Weighted clusters for the spin-1/2 Heisenberg model on the frustrated bilayer dice lattice, J = (0.6, 0.6, 1, 0.5)

Spins 1/2 sit on the infinite frustrated bilayer dice lattice. Its 2D cell has six sites (A1, A2, B1 to B4), and B1(−1,0) is B1 shifted by (−1,0) cells. Each cell's 27 bonds form four symmetry classes:
class 1, J₁ = 0.6: A1–B1, A1–B1(−1,0), A1–B1(−1,1), A1–B2, A1–B2(−1,0), A1–B2(0,−1), A2–B3, A2–B3(−1,0), A2–B3(0,−1), A2–B4, A2–B4(−1,0), A2–B4(−1,1) (in a layer, making separate nets)
class 2, J₂ = 0.6: B1–B4, B2–B3 (rungs, making dimers)
class 3, J₃ = 1: A1–A2 (rungs, making dimers)
class 4, J₄ = 0.5: A1–B3, A1–B3(−1,0), A1–B3(0,−1), A1–B4, A1–B4(−1,0), A1–B4(−1,1), A2–B1, A2–B1(−1,0), A2–B1(−1,1), A2–B2, A2–B2(−1,0), A2–B2(0,−1) (diagonals between the layers, making separate nets)
H = Σ J Sᵢ·Sⱼ counts each bond once, with ħ = 1. Bound the ground-state energy per site, e.

Bounds are rounded outwards (lower ones down, upper ones up). Gaps and percentages come from the printed numbers.

Let c₁, c₂, c₃, c₄ be the means of ⟨S·S⟩ over each class. Then e = 1.2 c₁ + 0.2 c₂ + (1/6)c₃ + c₄. Adding angular momenta shows 6c₁ ≥ −2 on a six-arm star (A1, B1, B2, B1(−1,0), B2(−1,0), B2(0,−1), B1(−1,1)), 6c₁ + 6c₄ ≥ −7/2 on a twelve-arm star, c₁ + c₂ + c₄ ≥ −3/4 on a triangle (A1, B2, B3) and c₁ + c₃ + c₄ ≥ −3/4 on a triangle (A1, A2, B3). Multiplying by 1/30, 19/180, 0.2 and 1/6 and summing gives e ≥ −0.7112.

Any state bounds e from above. These repeat a unit along the given cell vectors, perhaps with commuting or disjoint gates on top, so that interval arithmetic can evaluate them on the infinite lattice.
optimized unit | repeated by | e ≤
six unentangled spins | (1,0) (0,1) | −0.4583
six spins with 27 commuting gates exp(−iθSᶻSᶻ), one a bond, in local axes | (1,0) (0,1) | −0.5237
one 16-site and one 2-site cluster | (1,1) (1,−2) | −0.4984
one 16-site and one 2-site cluster joined by four 4-site gates | (1,1) (1,−2) | −0.5152

For Anderson's cluster bound, spread one cell's total couplings, 7.2 for c₁, 1.2 for c₂, 1 for c₃ and 6 for c₄, over the matching terms in a cluster, to make an operator W. Averaged over its symmetry copies, ⟨W⟩ = 6e in the ground state, so e ≥ λ/6 for its lowest eigenvalue λ. The weights can be tuned, and other terms added with weights that cancel over equivalent places, since neither changes that average. These are six of 48 clusters tried with tuned weights, each the best trade-off of bound and simplicity in its size range, except III, picked as a weaker contrast:
I, A1 with five of its 13 neighbours: A1, B1, A2, B4, B2, B2(0,−1)
II, a class-3 bond with six of its twelve neighbours: A1, A2, B2, B2(0,−1), B3, B3(0,−1), B1(−1,0), B1(−1,1)
III, a tetrahedron with four of its 14 neighbours: A1, A2, B2, B3, B2(−1,0), B2(0,−1), B3(−1,0), B3(0,−1)
IV, A1 with ten of its 13 neighbours: A1, B2(−1,0), A2, B3(−1,0), B1, B2, B2(0,−1), B3, B3(0,−1), B1(−1,0), B1(−1,1)
V, A1 with twelve of its 13 neighbours: A1, B1, A2, B4, B2(−1,0), B2, B2(0,−1), B3, B3(0,−1), B1(−1,0), B1(−1,1), B4(−1,0), B4(−1,1)
VI, a class-3 bond with its twelve neighbours: A1, A2, B1, B2, B3, B4, B1(−1,0), B2(−1,0), B2(0,−1), B3(−1,0), B3(0,−1), B4(−1,0), B1(−1,1), B4(−1,1)

The table has certified lower bounds on e, with the number of free weights in brackets. The gap is from a row's best bound to the best trial state's energy, relative to that energy's magnitude, 0.5237.
cluster | sites | bonds by class | equal weights | tuned weights | added pair terms | added four-site terms | gap | seconds
I | 6 | 4+1+1+4 | −0.7365 | −0.7334 (4) | none free | −0.7334 (5) | 40% | 0.1
II | 8 | 6+2+1+6 | −0.6438 | −0.6417 (4) | −0.6417 (6) | −0.6417 (30) | 23% | 0.3
III | 8 | 6+3+1+6 | −0.6440 | none free | none free | none free | 23% | 0.1
IV | 11 | 9+3+1+9 | −0.5820 | −0.5806 (4) | −0.5806 (6) | −0.5806 (52) | 11% | 0.5
V | 13 | 11+5+1+11 | −0.5596 | −0.5584 (14) | −0.5584 (36) | not run | 6.6% | 2
VI | 14 | 12+6+1+12 | −0.5512 | none free | none free | not run | 5.3% | 0.5

Number the sites of VI from 1 to 14. Equal weights put 0.6 for c₁ on 1–3, 1–4, 1–7, 1–8, 1–9, 1–13, 2–5, 2–6, 2–10, 2–11, 2–12, 2–14; 0.2 for c₂ on 3–6, 4–5, 7–12, 8–10, 9–11, 13–14; 1 for c₃ on 1–2; 0.5 for c₄ on 1–5, 1–6, 1–10, 1–11, 1–12, 1–14, 2–3, 2–4, 2–7, 2–8, 2–9, 2–13. For total Sᶻ = 3, 4, 5, 6, 7, W's lowest levels are −3.3067, −3.3067, −3.3067, −0.4542, 3.8500, and no other sector goes below the least of them. Interval Cholesky factorization proves W ≥ −3.3067, so e ≥ −0.5512.

So −0.5512 ≤ e ≤ −0.5237, which is 0.0654 to 0.0929 below the unentangled state's −0.4583. Diagonalizing 18 sites with periods (1,1) (1,−2) gives an uncertified −0.5509.
uncertified mean | optimum of cluster VI | best trial state | difference × coefficient in e
c₁ | −0.3021 | −0.2885 | 0.0163
c₂ | 0.2496 | 0.2490 | −0.0001
c₃ | 0.2475 | 0.2479 | 0.0001
c₄ | −0.2798 | −0.2687 | 0.0111
The last column adds up to 0.0274, which differs from cluster VI's gap of 0.0275 owing to rounding.

Retuning cluster V, without added terms, at other values of J₁ gives these bounds, beside its uncertified means:
J₁ | e ≥ | c₁ | c₂ | c₃ | c₄
0 | −0.4603 | 0.23 | −0.52 | −0.34 | −0.30
0.2 | −0.3716 | 0.21 | −0.59 | −0.36 | −0.28
0.4 | −0.4404 | −0.29 | 0.25 | 0.25 | −0.30
0.8 | −0.6803 | −0.31 | 0.25 | 0.24 | −0.27
1 | −0.8061 | −0.32 | 0.25 | 0.23 | −0.26
1.4 | −1.0636 | −0.32 | 0.24 | 0.21 | −0.24
Used as a trial state at another J₁, the original ground state has energy e + (2c₁)(J₁ − 0.6), which can't be below that row's bound. Since e ≤ −0.5237, J₁ = 1.4 gives c₁ ≥ (−1.0636 + 0.5237)/1.6 ≥ −0.338 and J₁ = 0.4 gives c₁ ≤ (−0.4404 + 0.5237)/(−0.4) ≤ −0.208.